Casimir bounds for a Heisenberg magnet on a graph of six sites and eight bonds

Site i has spin sᵢ and spin vector Sᵢ (ħ = 1). Enclose the lowest eigenvalue E₀ of
  (a) H = 3S₁·S₂ + 3S₁·S₃ + S₂·S₃ + 3S₂·S₄ + 3S₃·S₄ + S₃·S₅ + S₃·S₆ + 3S₅·S₆, with spin 3/2 on sites 1, 4, 5 and 6; 1 on site 2; 2 on site 3
  (b) H = S₁·S₂ + S₁·S₃ + S₂·S₃ + S₂·S₄ + S₃·S₄ + S₃·S₅ + S₃·S₆ + S₅·S₆, with spin 3/2 on sites 1 and 4; 2 on site 2; 1 on sites 3, 5 and 6

(a) Giving each term its own lowest eigenvalue, E₀ ≥ −261/4. Larger blocks can do better, and the addition of angular momenta solves some of them.

If the spins of two groups of sites add up to p ≥ q, the scalar product of their spin vectors is at least −q(p + 1). Allowing stars (a site with some of its neighbours), write H as the sum of the left sides in
  3S₅·S₆ ≥ −3·(3/2)·(5/2) = −45/4
  2S₁·(S₂ + S₃) ≥ −2·(3/2)·4 = −12
  S₂·(S₁ + S₄) ≥ −1·4 = −4
  S₃·(S₁ + S₂ + S₄ + S₅ + S₆) ≥ −2·8 = −16
  2S₄·(S₂ + S₃) ≥ −12
The shared terms add up: 2 + 1 = 3 for S₁·S₂, S₁·S₃; 1 + 2 = 3 for S₂·S₄, S₃·S₄. So E₀ ≥ −221/4 = −55.25.

Over all pairs of a group with total spin S, Σ Sᵢ·Sⱼ = [S(S+1) − Σ sᵢ(sᵢ+1)]/2. Allowing fully connected groups, write H as the sum of the left sides in
  2S₅·S₆ ≥ −2·(3/2)·(5/2) = −15/2
  (5/2)S₂·(S₁ + S₄) ≥ −(5/2)·1·4 = −10
  (5/2)S₃·(S₁ + S₄) ≥ −(5/2)·2·4 = −20
  (1/2)[S₁·S₂ + S₁·S₃ + S₂·S₃] ≥ (1/2)(3/4 − 15/4 − 2 − 6)/2 = −11/4
  (1/2)[S₂·S₃ + S₂·S₄ + S₃·S₄] ≥ (1/2)(3/4 − 2 − 6 − 15/4)/2 = −11/4
  S₃·S₅ + S₃·S₆ + S₅·S₆ ≥ (0 − 6 − 2·(15/4))/2 = −27/4
Here 2 + 1 = 3 for S₅·S₆; 5/2 + 1/2 = 3 for S₁·S₂, S₂·S₄, S₁·S₃, S₃·S₄; 1/2 + 1/2 = 1 for S₂·S₃. So E₀ ≥ −199/4 = −49.75. Allowing bipartite blocks (two groups with every bond between them) gains nothing.

For an upper bound, take the state with
  S₁ + S₄ (spin 3) and S₂ + S₃ (spin 3) coupled to spin 0, with scalar product −12
  the singlet S₅·S₆ = −15/4
In a group of sites at its largest spin p, Sᵢ acts as sᵢ/p times the group's spin, and an inner bond gives sᵢsⱼ. A bond between separate factors of the state gives ⟨Sᵢᶻ⟩⟨Sⱼᶻ⟩. This gives ⟨H⟩ = 3·(−2) + 3·(−4) + 2 + 3·(−2) + 3·(−4) + 3·(−15/4) = −181/4 = −45.25.

Hence −49.75 ≤ E₀ ≤ −45.25, a gap of 9.9% of the trial energy's depth below the spectrum's mean (at 0). Numerically (uncertified) E₀ ≈ −45.2500, so the lower bound has all of the slack.

(b) Term by term, E₀ ≥ −23.

Allowing stars, write H as the sum of the left sides in
  S₅·S₆ ≥ −1·2 = −2
  S₂·(S₁ + S₄) ≥ −2·4 = −8
  S₃·(S₁ + S₂ + S₄ + S₅ + S₆) ≥ −1·8 = −8
So E₀ ≥ −18.

Allowing fully connected groups, write H as the sum of the left sides in
  (1/2)S₂·(S₁ + S₄) ≥ −(1/2)·2·4 = −4
  (1/2)S₃·(S₁ + S₄) ≥ −(1/2)·1·4 = −2
  (1/2)[S₁·S₂ + S₁·S₃ + S₂·S₃] ≥ (1/2)(3/4 − 15/4 − 6 − 2)/2 = −11/4
  (1/2)[S₂·S₃ + S₂·S₄ + S₃·S₄] ≥ (1/2)(3/4 − 6 − 2 − 15/4)/2 = −11/4
  S₃·S₅ + S₃·S₆ + S₅·S₆ ≥ (0 − 3·2)/2 = −3
Here 1/2 + 1/2 = 1 for S₁·S₂, S₂·S₄, S₁·S₃, S₃·S₄, S₂·S₃. So E₀ ≥ −29/2 = −14.5. Allowing bipartite blocks gains nothing.

For an upper bound, take the state with
  S₁ + S₄ (spin 3) and S₂ + S₃ (spin 3) coupled to spin 0, with scalar product −12
  the singlet S₅·S₆ = −2
This gives ⟨H⟩ = −4 − 2 + 2 − 4 − 2 − 2 = −12.

Hence −14.5 ≤ E₀ ≤ −12, a gap of 21% of the trial energy's depth below the spectrum's mean (at 0). Numerically E₀ ≈ −12.0000, so the lower bound has all of the slack.